Is there a complete gap above band 2 of a tetragonal lattice with space group P4?

An atom in the infinite continuum has H = −∇² + V with

V = cos z − 0.8 (cos x sin z + cos y sin z) + 0.5 [cos(2x + y) + cos(x − 2y)].

The coordinates are the phases bᵢ·r of the cell's reciprocal basis, so ∇² = ∂x² + ∂y² + 1.5∂z², with energies in units of ħ²b₁²/2m. Reciprocal vectors G = (h, j, l) have integer entries, and |G|² = h² + j² + 1.5l². Bound Δ = min E₃(k) − max E₂(k), over the whole Brillouin zone of the primitive cell.

Bounds are rounded outwards (lower ones down, upper ones up), and squared distances are rounded up. Percentages and bounds on Δ come from the printed numbers, unless marked “before rounding” or “by slope”.

Term by term V ≥ −(1×1 + 0.8×2 + 0.5×2) = −3.6, and subdividing the cell proves V ≥ v = −2.89. Treated as separate oscillators (uncertified), the wells give no gap above band 2, to the digits shown.

well at (in units of π) | per primitive cell | V | curvatures κ | quanta √(2κ) | lowest level
(1, 1, 1.32) | 1 | −2.89 | 2.83, 3.18, 3.18 | 2.38, 2.52, 2.52 | 0.82
(0.17, 0.55, 0.84) | 4 | −2.11 | 1.05, 2.64, 3.11 | 1.45, 2.30, 2.49 | 1.01

Symmetry and time reversal leave 1/8 of the zone, a polyhedron with corners Γ = (0, 0, 0), Z = (0, 0, 1/2), M = (1/2, 1/2, 0), M′ = (1/2, −1/2, 0), A = (1/2, 1/2, 1/2) and A′ = (1/2, −1/2, 1/2), where |k|² ≤ 7/8. Plane waves up to a cutoff give upper bounds. On the rest H(k) ≥ d(G) = (|G| − |k|max)² − 2.89. If every d exceeds 0.7, subtracting Σ V|G⟩⟨G|V/(d − 0.7) over them (Schur) gives a lower matrix, whose levels below 0.7 are lower bounds at every k. Where a coarse search puts the edges, the two matrices give:

G² up to | waves | least d | E₂ at Γ | E₃ at M
4 | 31 | (√5 − 0.935)² − 2.89 ≈ −1.2 | ≤ 0.321, no lower bound | ≤ 0.162, no lower bound
7 | 73 | (√8 − 0.935)² − 2.89 ≈ 0.695 | ≤ 0.270, no lower bound | ≤ 0.125, no lower bound
11.5 | 153 | (√13 − 0.935)² − 2.89 ≈ 4.2 | [0.2461, 0.2487] | [0.1060, 0.1111]
18.5 | 291 | (√19 − 0.935)² − 2.89 ≈ 8.8 | [0.247800, 0.247866] | [0.110511, 0.110610]

With 291 waves, the symmetry points and corners show that Δ ≤ 0.111 − 0.247 = −0.136:

k | levels for V = 0 | lower bands, roughly | E₂ | E₃
Γ | 0, 1 (×4) | −0.44 | [0.247, 0.248] | [0.552, 0.554]
X = (1/2, 0, 0) | 1/4 (×2), 5/4 (×4) | −0.23 | [−0.193, −0.191] | [0.513, 0.514]
Z | 3/8 (×2), 11/8 (×8) | −0.36 | [0.199, 0.200] | [0.639, 0.641]
M | 1/2 (×4) | −0.09 | [−0.007, −0.006] | [0.110, 0.111]
R = (1/2, 0, 1/2) | 5/8 (×4) | −0.16 | [−0.114, −0.113] | [0.514, 0.515]
A | 7/8 (×8) | −0.03 | [0.058, 0.059] | [0.200, 0.201]

In between, use that H(k) − |k|² is affine in k. Cut the domain into eight cells and freeze the two lowest states of each centre. Their top Ritz value is at least E₂ and convex in k, so the corners prove E₂ ≤ 0.518, as the two worst cells each keep the better bound that the same test gave on a larger cell, from which they were cut:

corners (worst 6 cells) | top Ritz value there | bound kept from a larger cell
Γ, (1/2, 0, 1/4), A, (1/2, 0, 1/2) | 0.564, −0.137, 0.208, −0.026 | 0.518 on Γ, M, A, A′
Γ, (1/2, 0, 1/4), (1/2, 0, 1/2), A′ | 0.562, −0.137, −0.026, 0.208 | 0.518 on Γ, M, A, A′
Γ, Z, (1/2, 0, 1/2), (1/4, −1/4, 1/4) | 0.490, 0.398, 0.093, 0.133 | –
Γ, Z, (1/4, 1/4, 1/4), (1/2, 0, 1/2) | 0.490, 0.397, 0.135, 0.094 | –
Γ, M, A, (1/2, 0, 1/4) | 0.473, 0.081, 0.282, −0.110 | –
Γ, M, M′, A′ | 0.469, 0.103, 0.068, 0.340 | –

For E₃, cut the domain afresh, and in each cell add to the lower matrix a large multiple of the projector on the centre's two lowest states. That has rank two, so the least eigenvalue μ is still at most E₃. For any point c, μ − |k − c|² is concave in k, so its least value at the corners bounds the whole cell. With rounded entries this gives E₃ ≥ −0.027:

corners (worst 6 cells) | μ there | c | squared distance to c | least difference
Γ, (1/2, 0, 1/4), M′, A′ | 0.403, 0.510, 0.051, 0.130 | (0.43, −0.43, 0.2) | 0.430, 0.194, 0.070, 0.145 | −0.027
Γ, M, A, (1/2, 0, 1/4) | 0.405, 0.051, 0.130, 0.497 | (0.43, 0.43, 0.2) | 0.430, 0.070, 0.145, 0.194 | −0.025
Γ, (1/2, 0, 1/4), A, (1/2, 0, 1/2) | 0.385, 0.511, 0.123, 0.483 | (0.32, 0.32, 0.32) | 0.359, 0.143, 0.114, 0.184 | 0.009
Γ, (1/2, 0, 1/4), (1/2, 0, 1/2), A′ | 0.385, 0.514, 0.485, 0.124 | (0.32, −0.32, 0.32) | 0.359, 0.143, 0.184, 0.114 | 0.010
Γ, M, (1/2, 0, 0), (1/2, 0, 1/4) | 0.384, 0.041, 0.507, 0.511 | (0.42, 0.42, 0) | 0.353, 0.013, 0.183, 0.277 | 0.028
Γ, (1/2, 0, 0), M′, (1/2, 0, 1/4) | 0.384, 0.510, 0.042, 0.512 | (0.42, −0.42, 0) | 0.353, 0.183, 0.013, 0.277 | 0.029

Conversely, E₂ ≥ 0.24780 at Γ and E₃ ≤ 0.11061 at M, so Δ ≤ −0.13719. The slack is the distance to that, as a share of its size. Now bisect the worst cell repeatedly, each half keeping its parent's bound if that is better. Here the corner values and distances aren't rounded. For comparison, the last column uses only that √(E + 2.89) has slope at most 1 in k, with at least as many cells.

cells | max E₂ ≤ | min E₃ ≥ | Δ ≥ | slack | time | Δ ≥, by slope
3 + 3 | 0.591 | −0.271 | −0.862 | 528% | 0.6 s | −4.506
8 + 8 | 0.518 | −0.018 | −0.536 | 291% | 2.0 s | −3.444
40 + 40 | 0.367 | 0.069 | −0.298 | 117% | 13 s | −1.857
200 + 200 | 0.2522 | 0.1060 | −0.1462 | 6.6% | 56 s | −0.981
800 + 800 | 0.24787 | 0.11050 | −0.13737 | 0.13% | 220 s | −0.555

So −0.13737 ≤ Δ ≤ −0.13719, and the bands overlap. Before rounding, the cutoff's uncertainty in the two levels behind the upper bound makes up 97% of this interval. Discarding the cells whose bounds rule them out puts the maximum within 0.077 of Γ and the minimum within 0.039 of M, up to symmetry, so the overlap is indirect.

The same proof at other depths gives:

V scaled by | max E₂ | min E₃ | Δ
0.5 | [0.754, 0.760] | [0.388, 0.394] | [−0.372, −0.360]
1 | [0.24780, 0.24787] | [0.11050, 0.11061] | [−0.13737, −0.13719]
1.5 | [−0.370, −0.361] | [−0.294, −0.288] | [0.067, 0.082]
2 | [−0.988, −0.970] | [−0.772, −0.764] | [0.198, 0.224]

The gap opens between 1 and 1.5 times this depth.